Moment hierarchy for the transverse-field Ising antiferromagnet on the J₁–J₂ kagome lattice, J = (1, 0.5), h = 1.5

Spins 1/2 with Pauli matrices X, Y, Z sit on the infinite J₁–J₂ kagome lattice. Its 2D cell has three sites (A1 to A3), and A2(1,−1) is A2 shifted by (1,−1) cells. Each cell's twelve bonds form two symmetry classes:
class 1, J₁ = 1: A1–A2, A1–A2(1,−1), A1–A3, A1–A3(0,−1), A2–A3, A2–A3(−1,0) (first neighbours, making a connected net)
class 2, J₂ = 0.5: A1–A2(1,0), A1–A2(0,−1), A1–A3(−1,0), A1–A3(1,−1), A2–A3(0,−1), A2–A3(−1,1) (second neighbours, making separate nets)
H = Σ J ZᵢZⱼ − h Σ Xᵢ counts each bond once, with h = 1.5. Bound the ground-state energy per site, e.

Bounds and proved ranges are rounded outwards (lower ends down, upper ends up), and a tiny safety margin can shift even round values. Gaps and percentages come from the printed numbers.

Let z₁, z₂ be the means of ⟨ZZ⟩ over each class and x that of ⟨X⟩ over the sites. Then e = 2z₁ + z₂ − 1.5 x. A site's X term anticommutes with its half of its bonds, of norm 3. Their squares add, so e ≥ −√(1.5² + 3²) ≥ −3.3542.

Any state bounds e from above. These repeat a unit along the given cell vectors, perhaps with commuting or disjoint gates on top, so that interval arithmetic can evaluate them on the infinite lattice.
optimized unit | repeated by | e ≤
three unentangled spins | (1,0) (0,1) | −1.75 + 10⁻⁶
three spins with 12 commuting gates exp(−iθSᶻSᶻ), one a bond, in local axes | (1,0) (0,1) | −1.8074
one 15-site cluster | (2,−3) (1,1) | −1.7946
two 12-site clusters joined by four 4-site gates | (2,0) (2,−4) | −1.8116

The matrix ⟨P†Q⟩ over any list of operators is positive semidefinite in every state. A ground state averaged over symmetries keeps its energy, so entries can be equated under translations and 12 point operations, and many vanish or coincide by spin symmetries and time reversal. Optimizing over the remaining entries, or moments, is a semidefinite program, whose dual certificate is verified in interval arithmetic. The list is centred on A1, with 1 included, and reach is the sum of an operator's sites' distances from the centre, in bonds. For example, with A1, A2, A2(1,0), A3 as sites 0 to 3, the matrix's real part includes
P \ Q | Z₀ | Z₁ | Z₂ | Z₃ | iY₀
Z₀ | 1 | z₁ | z₂ | z₁ | x
Z₁ | z₁ | 1 | ⟨Z₁Z₂⟩ | z₁ | 0
Z₂ | z₂ | ⟨Z₁Z₂⟩ | 1 | z₁ | 0
Z₃ | z₁ | z₁ | z₁ | 1 | 0
iY₀ | x | 0 | 0 | 0 | 1

rung | operators added (how many) | moments | e ≥ | relative gap to −1.8116 | uncertified z₁, z₂, x | seconds
1 | X, Y, Z to reach 1 (27); H's own bond strings to reach 1 (8) | 35 | −1.9866 | 9.7% | −0.35, −0.35, 0.63 | <0.1
2 | X, Y, Z to reach 3 (201); H's own bond strings to reach 3 (54) | 391 | −1.9352 | 6.8% | −0.33, −0.31, 0.64 | 0.4
3 | other Pauli strings on bonds to reach 2 (144) | 1384 | −1.8595 | 2.6% | −0.26, −0.24, 0.73 | 2
4 | H's own bond strings to reach 4 (90); other Pauli strings on bonds to reach 4 (720) | 4678 | −1.8502 | 2.1% | −0.26, −0.23, 0.73 | 50

Starting from rung 3's −1.8595, each group of operators is either dropped or extended by one shell, and the extensions' gains were used to choose rung 4:
operators | e ≥ if dropped | next reach (how many) | moments | e ≥ if extended
X, Y, Z | −1.9034 | 4 (351) | 1904 | −1.8583
H's own bond strings | −1.9079 | 4 (90) | 1585 | −1.8592
other Pauli strings on bonds | −1.9352 | 3 (432) | 3037 | −1.8519
Dropping other Pauli strings on bonds costs most, 0.0757 or 158% of that rung's gap. Of the extensions that were run, that of other Pauli strings on bonds gains most, 0.0076 or 16% of that rung's gap.

Rung 4 raises the −3.3542 found by hand to −1.8502, with a separate certificate that isn't printed. So −1.8502 ≤ e ≤ −1.8116, which is 0.0616 to 0.1002 below the unentangled state's −1.75. Diagonalizing 12 sites with periods (2,0) (0,2) gives an uncertified −1.8639, which the lower bound rules out for the infinite lattice. Minimizing and maximizing a mean under rung 3 and e ≤ −1.8116 bounds it too.
symmetry-averaged mean | rung 4, uncertified | best trial state | proved range
z₁ | −0.261 | −0.253 | −0.317 to −0.172
z₂ | −0.234 | −0.205 | −0.314 to −0.102
x | 0.730 | 0.733 | 0.586 to 0.876
ZZ on A1–A1(1,0) (2 steps) | 0.414 | not run | 0.138 to 0.631
ZZ on A1–A1(0,1) (2 steps) | 0.405 | not run | 0.144 to 0.602
ZZ on A1–A1(1,−2) (3 steps) | 0.340 | not run | −0.162 to 0.645
ZZ on A1–A2(2,0) (3 steps) | −0.186 | not run | not run
ZZ on A1–A3(0,2) (4 steps) | −0.152 | not run | not run

At other values of h, rung 3 and a state with commuting gates, its repeating unit and angles chosen afresh for each row, give these bounds, beside the rung's uncertified means:
h | e ≥ | e ≤ | relative gap | z₁ | z₂ | x | ZZ on A1–A1(1,0)
0 | −1.0001 | −0.9999 | 0.020% | −0.33 | −0.33 | 0.00 | 0.48
0.5 | −1.2349 | −1.2031 | 2.6% | −0.32 | −0.32 | 0.52 | 0.61
1 | −1.5223 | −1.4734 | 3.3% | −0.30 | −0.29 | 0.63 | 0.54
2 | −2.2512 | −2.2067 | 2.0% | −0.20 | −0.16 | 0.84 | 0.24
2.5 | −2.6974 | −2.6709 | 0.99% | −0.15 | −0.09 | 0.92 | 0.10
3.5 | −3.6459 | −3.6347 | 0.31% | −0.11 | −0.06 | 0.96 | 0.05